A Landau-level droplet of 16 bosons at L = 26 with contact repulsion: bounds from smaller clusters

16 bosons in the plane are restricted to one Landau level, with orbitals of angular momentum 0, 1, 2, … and total angular momentum L = 26, which leaves 2,339 states. A pair of relative angular momentum m (even) has the energy V_m = 1 at m = 0 and 0 beyond. Bound the least interaction energy E.

Bounds are rounded outwards (lower ones down, upper ones up), the certificate's constant down, and the first term of each S(x) up. Gaps come from the printed numbers.

The energy is Σ V_m n_m, where n_m ≥ 0 is the mean number of pairs with that m, so conditions on the n_m bound it from below. The m of the 120 pairs sum to 16/2 times the part of L that isn't in the centre of mass, so Σ m n_m ≤ 16·26/2 = 208, a mean m ≤ 26/15. The optimum, on the convex hull of V_m, is n₀ = 16 and n₂ = 104, with V₀ = 1 and V₂ = 0, so E ≥ 16·1 + 104·0 → 16.00.

The guiding-centre structure factor at wave number √x is a mean square. Averaged over directions, that says S(x) = 8 exp(x/2) + Σ n_m L_m(x) ≥ 0, with Laguerre's L_m. With the first term rounded up, that optimum has S(1.5) ≈ 16.94 + 16·1.000 + 104·(−0.875) ≈ −58.1. Imposing it at 19 points up to x = 5 gives 38.99, at n₀ ≈ 38.99, n₂ ≈ 69.51 and n₆ ≈ 11.50 (rounded afterwards). The rounded certificate is V_m ≥ 0.604 − 0.129 m + 0.396 L_m(1.5) for m = 0, 2, …, 26, so E ≥ 120·0.604 − 0.129·208 − 0.396·16.94 ≥ 38.93. The unrounded certificate, which isn't printed, proves the stronger 38.99.

Clusters give another bound. Let e_k(M) be the least energy of k particles with angular momentum M. Any k of the 16 have the same energy per pair as the whole, and a mean internal M ≤ 26(k − 1)/15, so the lower convex hull of e_k over all M ≤ 26 bounds that energy. Only M near the mean are listed, but the hull also takes in the others, bounded by diagonalization or by the hull for k − 1.
k = 3, mean M ≤ 52/15: for M = 0 to 8, e₃ ≥ 3, 3, 1.5, 0.75, 0.75, 0.75, 0, 0, 0. The one internal state at M = 3 has (3 V₀ + 9 V₂)/4. The hull rests on M = 3 and 6, so E ≥ (120/3)·[(38/45)·0.75 + (7/45)·0] ≥ 25.33.
k = 4, mean M ≤ 26/5: for M = 1 to 10, e₄ ≥ 5.9999, 4, 3, 2, 1.9999, 1.3818, 1.3749, 0.6635, 0.6635, 0.6635. The hull rests on M = 4 and 8, so E ≥ (120/6)·[(7/10)·2 + (3/10)·0.6635] ≥ 31.98.
k = 5, mean M ≤ 104/15: for M = 2 to 11, e₅ ≥ 7.5, 6.25, 5, 3.75, 3.7499, 3.547, 2.3764, 2.2579, 1.8005, 1.8005. The hull rests on M = 5 and 8, so E ≥ (120/10)·[(16/45)·3.75 + (29/45)·2.3764] ≥ 34.37.
k = 6, mean M ≤ 26/3: for M = 4 to 13, e₆ ≥ 9, 7.5, 6, 5.9999, 5.2123, 4.5863, 3.87, 3.8344, 3.1281, 3.1281. The hull rests on M = 6 and 10, so E ≥ (120/15)·[(1/3)·6 + (2/3)·3.87] ≥ 36.64.
k = 7, mean M ≤ 52/5: for M = 6 to 15, e₇ ≥ 10.5, 8.75, 8.7499, 8.1539, 6.9697, 6.4215, 5.7553, 5.7553, 4.9103, 4.4471. The hull rests on M = 7 and 12, so E ≥ (120/21)·[(8/25)·8.75 + (17/25)·5.7553] ≥ 38.36.
k = 8, mean M ≤ 182/15: for M = 8 to 17, e₈ ≥ 12, 11.9999, 11.2385, 10.0995, 9.2296, 8.8555, 7.9276, 7.673, 7.0568, 6.7422. The hull rests on M = 12 and 14, so E ≥ (120/28)·[(14/15)·9.2296 + (1/15)·7.9276] ≥ 39.18.

From above, the best single configuration, in the orbitals 1¹⁴ 6² (exponents are occupations), has n₀, n₂, …, n₁₄ ≈ 48.79, 57.44, 2.29, 11.04, 0.10, 0.12, 0.23, 0 and, from all its unrounded n_m, E ≤ 48.79. Diagonalization gives 42.82, 58.33, 11.45, 6.82, 0.57, 0.01, 0.0002, 2×10⁻⁶ and E ≤ 42.83.
bound | largest matrix | E ≥ | gap/42.83 | time
pairs | 1 | 16.00 | 63% | –
pairs and S(x) | 1 | 38.99 | 9.0% | 9 ms
k = 3 | 10 | 25.33 | 41% | 10 ms
k = 4 | 23 | 31.98 | 25% | 10 ms
k = 5 | 37 | 34.37 | 20% | 10 ms
k = 6 | 110 | 36.64 | 14% | 30 ms
k = 7 | 364 | 38.36 | 10% | 80 ms
k = 8 | 1090 | 39.18 | 8.5% | 0.8 s

For L = 23 to 28, the best of these methods, rerun at each L, put E in [43.31, 47.03], [41.93, 45.59], [40.54, 44.45], [39.18, 42.83], [37.96, 41.99], [36.93, 40.32].